Cutting 9,10-anthraquinodimethane into fragments: lower bounds in the Hubbard model

The molecule is C₁₆H₁₂, with the SMILES C=C1C2=CC=CC=C2C(=C)C2=CC=CC=C12. Its 16 carbons, numbered in that order, have one π orbital each, and the 18 bonds are 1–2–…–10, 11–12–13–14–15–16, 2–16, 3–8, 9–11 and 11–16. The Hamiltonian is H = −t Σ hᵢⱼ + U Σ nᵢ↑nᵢ↓, where hᵢⱼ = Σσ (c†ᵢσ cⱼσ + h.c.) hops along a bond. Here t = 1 and U = 4, so energies are in units of t.

We bound E₀, the lowest energy of this finite lattice model with 16 π electrons, using interacting pieces of at most six atoms.

Bounds are rounded outwards (lower ones down, upper ones up), unless marked “about”. Gaps and percentages come from the printed numbers.

From above, the best determinant found, which breaks spin symmetry with |n↑ − n↓| up to 0.88, gives −8.288 and a matrix-product state of bond dimension 200 gives E₀ ≤ −10.160, with a hopping energy of −17.3. For a lower bound, put xᵢ = nᵢ − 1 and qᵢ = xᵢ²/2. Since Σxᵢ = 0, the on-site terms equal 4Σqᵢ. If H is cut into pieces, E₀ is at least the sum of their lowest eigenvalues, each taken over all electron numbers N and spins S (Anderson's bound).

Start with the connected triples. Each term is shared equally among those of the 26 pieces that contain it. Like pieces share a row.

piece | how many | N, S | energy ≥
−(1/2)h₁₂ − (1/4)h₂₃ + 2q₁ + (4/7)q₂ + (1/2)q₃ | 4 | 3, 1/2 | −0.6380
−(1/4)h₂₃ − (1/3)h₃₄ + (4/7)q₂ + (1/2)q₃ + q₄ | 4 | 3, 1/2 | −0.5073
−(1/4)(h₂₃ + h₃₈) + (4/7)q₂ + (1/2)(q₃ + q₈) | 4 | 3, 1/2 | −0.4476
−(1/4)(h₂₃ + h₂,₁₆) + (4/7)q₂ + (1/2)(q₃ + q₁₆) | 2 | 3, 1/2 | −0.4432
−(1/3)h₃₄ − (1/2)h₄₅ + (1/2)q₃ + q₄ + (4/3)q₅ | 4 | 3, 1/2 | −0.7249
−(1/3)h₃₄ − (1/4)h₃₈ + (1/2)(q₃ + q₈) + q₄ | 4 | 3, 1/2 | −0.5134
−(1/2)(h₄₅ + h₅₆) + q₄ + (4/3)(q₅ + q₆) | 4 | 3, 1/2 | −0.8247

So E₀ ≥ −4×0.6380 − 4×0.5073 − 4×0.4476 − 2×0.4432 − 4×0.7249 − 4×0.5134 − 4×0.8247 = −15.5100. The pieces' ground states disagree: ⟨h₂₃⟩ is 0.84 in {1, 2, 3} but 1.28 in {2, 3, 16} (the symmetry-averaged trial state has 0.66), and ⟨q₃⟩ is 0.057 in {1, 2, 3} but 0.167 in {2, 3, 8} (the trial state has 0.130). Moving a little of a term to the piece where it contributes the higher energy raises the sum.

The next table tunes the shares, then adds a free-electron piece that spans the whole graph (its minimum is −Σ|one-electron levels|), and then lets overlapping pieces trade terms Sᵢ·Sⱼ, xᵢxⱼ and longer hops that cancel in the sum. A piece that lies inside a larger one is dropped. A linking piece is a bond that those rings miss, with its neighbours if that makes at most six.

pieces | how many | atoms in each | equal | tuned | free piece | trades | gap/hopping energy | seconds
bonds | 18 | 2 | −23.54 | −23.40 | −17.77 | −17.77 | 44% | 1.2
stars (an atom and its neighbours) | 14 | 3–4 | −13.82 | −12.06 | −12.06 | −12.04 | 11% | 1.7
connected triples | 26 | 3 | −15.51 | −14.16 | −13.83 | −13.77 | 21% | 2.6
hexagons with linking pieces | 5 | 4–6 | −12.55 | −11.89 | −11.89 | −11.79 | 9.4% | 6.9
connected sets of four | 44 | 4 | −15.50 | −11.78 | −11.78 | −11.48 | 7.6% | 11
bonds with all their neighbours | 16 | 4–6 | −13.63 | −11.48 | −11.48 | −11.16 | 5.8% | 20

For the bonds with all their neighbours, the three steps remove 62%, 0% and 9% of the equal shares' gap. The connected sets of four end above the hexagons with linking pieces, although the latter have up to six atoms. Without the free piece, the tuned bonds do worse than simply dropping U, which gives about −21.68.

Here is a whole certificate on the bonds with all their neighbours, with the shares from the column “tuned” rounded. Two pieces are left with no terms. Copies are images under the symmetries of H. A piece's slack is its mean in the symmetry-averaged trial state less its bound.

piece | copies | N, S | energy ≥ | slack
−0.5h₁₂ − 0.55h₂₃ − 0.25(h₂,₁₆ + h₃₄ + h₃₈) + 2(q₁ + q₂ + q₃) + 0.05q₄ − 0.05q₁₆ | 4 | 6, 0 | −1.090 | 0.106
−0.15h₂₃ − 0.4h₃₄ − 0.2(h₃₈ + h₄₅) + 1.5q₃ + 1.55q₄ + 0.25q₅ + 0.1q₈ | 4 | 5, 1/2 | −0.582 | 0.086
−0.05(h₂₃ + h₈₉) − 0.1(h₃₄ + h₃₈ + h₇₈) + 0.65(q₃ + q₈) + 0.05(q₄ + q₇) | 2 | 6, 0 | −0.241 | 0.060
−0.25h₃₄ − 0.8h₄₅ − 0.5h₅₆ − 0.2q₃ + 2.35q₄ + 3.05q₅ + 0.7q₆ | 4 | 4, 0 | −1.093 | 0.124

So E₀ ≥ −4×1.090 − 4×0.582 − 2×0.241 − 4×1.093 = −11.542. The slacks of all copies add up to 1.384, which is this certificate's gap up to rounding, and 36% of that lies in the piece on {3, 4, 5, 6} and its images. The best entry in the table of all the cuts gives −11.16 ≤ E₀ ≤ −10.160.